Free energy of the Blume–Capel model on a two-dimensional net with coordination 3 and 5

The infinite net has sites A, B, C and D in each cell (x,y). The bonds are A–A(0,1), A–B, A–D, A–D(−1,0), B–B(0,1), C–C(0,1), C–D and their translates, where a bare letter means cell 0. Each site has a spin σ = +1, 0 or −1. The Boltzmann weight has a factor 4^(σᵢσⱼ) for each bond and (1/10)^(σᵢ²) for each site. Z sums these weights on a box of N sites with free boundaries. Bound p = lim (ln Z)/N, which is −βf per site.

Bounds are rounded outwards (lower ones down, upper ones up), and the gaps between them come from the printed numbers.

Give the states +, 0, − independent probabilities (34/35, 1/35, 0) on A; (263/347, 167/694, 1/694) on B; (61/100, 29/75, 1/300) on C; (7/9, 2/9, 0) on D. By Gibbs–Bogoliubov, p is at least any state's entropy plus its mean log weight, here 0.4774 + 1.1505 ln 4 + 0.7805 ln(1/10), so p ≥ 0.2751.

Order the sites by y, then x, then letter, and write the weight as a product of one factor W per site, which depends on that site and on a few earlier ones, its shield. Summing over the last site turns its W into a number R(shield), and so on backwards, so each site multiplies Z by between min R and max R. Moving a positive factor from some sites in one W to their translates in another leaves p unchanged, and can make R more even. Each site is numbered 0, and its shield 1, 2, … is the first k of its list, but always includes those before the semicolon, with which it interacts.
A: D(−1,0), A(0,−1); B(0,−1), A(1,−1), C(0,−1), A(−1,0), B(1,−1)
B: A, B(0,−1); A(−1,0), C(−1,0), A(1,−1), B(−1,0), C(0,−1)
C: C(0,−1); A, A(1,−1), B(1,−1), A(2,−1), B, C(1,−1)
D: C, A; A(1,−1), B(1,−1), A(2,−1), C(1,−1), B(2,−1)
Shield states are listed up to reversing all spins.

With nothing moved, only the sites that interact with site 0 matter.
A: W = 4^(σ₀σ₁ + σ₀σ₂) · (1/10)^(σ₀²), so R(++) = 8/5 + 1 + 1/160 = 417/160, R(+0) = R(0+) = 2/5 + 1 + 1/40 = 57/40, R(+−) = R(00) = 2×1/10 + 1 = 6/5.
B: W = 4^(σ₀σ₁ + σ₀σ₂) · (1/10)^(σ₀²), so R(++) = 8/5 + 1 + 1/160 = 417/160, R(+0) = R(0+) = 2/5 + 1 + 1/40 = 57/40, R(+−) = R(00) = 2×1/10 + 1 = 6/5.
C: W = 4^(σ₀σ₁) · (1/10)^(σ₀²), so R(+) = 2/5 + 1 + 1/40 = 57/40, R(0) = 2×1/10 + 1 = 6/5.
D: W = 4^(σ₀σ₁ + σ₀σ₂) · (1/10)^(σ₀²), so R(++) = 8/5 + 1 + 1/160 = 417/160, R(+0) = R(0+) = 2/5 + 1 + 1/40 = 57/40, R(+−) = R(00) = 2×1/10 + 1 = 6/5.
Hence 6/5 × 6/5 × 6/5 × 6/5 ≤ e^(4p) ≤ 417/160 × 417/160 × 57/40 × 417/160, and 0.182 ≤ p ≤ 0.807.

At k = 1, move factors from 1 of C to 0 of C.
A: W = 4^(σ₀σ₁ + σ₀σ₂) · (1/10)^(σ₀²), so R(++) = 8/5 + 1 + 1/160 = 417/160, R(+0) = R(0+) = 2/5 + 1 + 1/40 = 57/40, R(+−) = R(00) = 2×1/10 + 1 = 6/5.
B: W = 4^(σ₀σ₁ + σ₀σ₂) · (1/10)^(σ₀²), so R(++) = 8/5 + 1 + 1/160 = 417/160, R(+0) = R(0+) = 2/5 + 1 + 1/40 = 57/40, R(+−) = R(00) = 2×1/10 + 1 = 6/5.
C: W = 4^(σ₀σ₁) · (1/10)^(σ₀²) · (5/4)^(σ₀² − σ₁²), so R(+) = 2/5 + 4/5 + 1/40 = 49/40, R(0) = 2×1/8 + 1 = 5/4.
D: W = 4^(σ₀σ₁ + σ₀σ₂) · (1/10)^(σ₀²), so R(++) = 8/5 + 1 + 1/160 = 417/160, R(+0) = R(0+) = 2/5 + 1 + 1/40 = 57/40, R(+−) = R(00) = 2×1/10 + 1 = 6/5.
Hence 6/5 × 6/5 × 49/40 × 6/5 ≤ e^(4p) ≤ 417/160 × 417/160 × 5/4 × 417/160, and 0.187 ≤ p ≤ 0.775.

At k = 3, move factors from 1 of B to 0 of A; 2 of B to 0 of B; 1 of D to 0 of C; 2,3 of A to 1,0 of B; 1,2 of A to 0,3 of D; 1,2 of B to 0,3 of A and 1,2 of D to 0,2 of C.
A: W = 4^(σ₀σ₁ + σ₀σ₂) · (1/10)^(σ₀²) · (7/5)^(σ₀² − σ₂σ₃) · (3/4)^(σ₁σ₂) · (7/4)^(σ₀σ₃), so R(+++) = 2.1000 + 0.5357 + 0.0027 ≈ 2.638, R(++0) = 2.437, R(++−) = 2.410, R(+0+) = 2.000, R(+00) = R(0+0) = 1.595, R(+0−) = 1.381, R(+−+) = 2.473, R(+−0) = 1.707, R(+−−) = 0.0762 + 0.9524 + 0.2333 ≈ 1.262, R(0++) = 1.429, R(0+−) = 1.934, R(00+) = 1.325, R(000) = 1.280.
B: W = 4^(σ₀σ₁ + σ₀σ₂) · (1/10)^(σ₀²) · (5/7)^(−σ₀σ₁ + σ₁²) · (5/4)^(σ₀² − σ₂²) · (4/7)^(σ₁σ₂), so R(+++) = R(++0) = R(++−) = 0.914 + 0.327 + 0.002 = 1.243, R(+0+) = R(+00) = R(+0−) = 0.500 + 0.714 + 0.016 = 1.230, R(+−+) = R(+−0) = R(+−−) = 0.175 + 1 + 0.089 = 1.264, R(0++) = R(0+0) = R(0+−) = 0.400 + 0.800 + 0.025 = 1.225, R(00+) = R(000) = 2×0.125 + 1 = 1.250.
C: W = 4^(σ₀σ₁) · (1/10)^(σ₀²) · (10/9)^(σ₀²) · (5/3)^(σ₀σ₂), so R(+++) = R(++0) = R(++−) = 20/27 + 1 + 1/60 = 949/540, R(+0+) = R(+00) = R(+0−) = 4/9 + 1 + 1/36 = 53/36, R(+−+) = R(+−0) = R(+−−) = 4/15 + 1 + 5/108 = 709/540, R(0++) = R(0+0) = R(0+−) = 5/27 + 1 + 1/15 = 169/135, R(00+) = R(000) = 2×1/9 + 1 = 11/9.
D: W = 4^(σ₀σ₁ + σ₀σ₂) · (1/10)^(σ₀²) · (9/10)^(σ₁²) · (4/3)^(σ₀σ₃) · (3/5)^(σ₁σ₂), so R(+++) = 1.695, R(++0) = 1.407, R(++−) = 0.648 + 0.540 + 0.005 = 1.193, R(+0+) = 1.397, R(+00) = 1.283, R(+0−) = R(000) = 1.200, R(+−+) = R(+−−) = 0.200 + 1.500 + 0.113 = 1.813, R(+−0) = 1.800, R(0++) = 1.552, R(0+0) = 1.425, R(0+−) = 1.333, R(00+) = 1.208.
Hence, rounding outwards, 1.261 × 1.225 × 11/9 × 1.192 ≤ e^(4p) ≤ 2.639 × 1.265 × 949/540 × 1.813, and 0.202 ≤ p ≤ 0.592.

Next, arbitrary moved factors are optimized for each side separately, the lower one by a local search, which tries breaking the symmetry only up to k = 6. The upper bound is then the Markov entropy decomposition, which replaces the entropy per site by that of a site given its shield. Gaps are relative to Δ = p + 0.4364, the gain over uniformly random states, which is 0.765 at the midpoint of the best bounds.
k | shield states | p ≥ | p ≤ | gap/Δ | time
1 | 17 | 0.303 | 0.437 | 18% | 0.3 s
2 | 20 | 0.313 | 0.409 | 13% | 0.3 s
3 | 56 | 0.313 | 0.374 | 8.0% | 0.4 s
4 | 164 | 0.313 | 0.354 | 5.4% | 0.6 s
5 | 488 | 0.320 | 0.347 | 3.5% | 2 s
6 | 1,460 | 0.320 | 0.344 | 3.1% | 11 s
7 | 4,376 | 0.320 | 0.338 | 2.4% | 21 s

The table's best lower bound uses factors that break the symmetry as the product state does. The symmetric ones found give only 0.279. The Bethe approximation, 0.3259, is not excluded by the bounds. At k = 5, the upper bound is 0.807 with nothing moved, 0.437 with one-site factors, 0.351 with pairs and 0.347 with triples, as with all factors.

The local distribution that attains the k = 7 upper bound has, uncertified, ⟨σᵢσⱼ⟩ = 0.471 and ⟨σᵢ²⟩ = 0.616, against 0.657 and 0.780 in the product state. With the weight (1/10)^(σᵢ²) changed to w^(σᵢ²), w = 3/40 gives p ≤ 0.206 and w = 2/15 gives p ≤ 0.546. As p is convex in ln w, with slope ⟨σᵢ²⟩, chords to p ≥ 0.320 prove 0.39 ≤ ⟨σᵢ²⟩ ≤ 0.79, averaged over sites.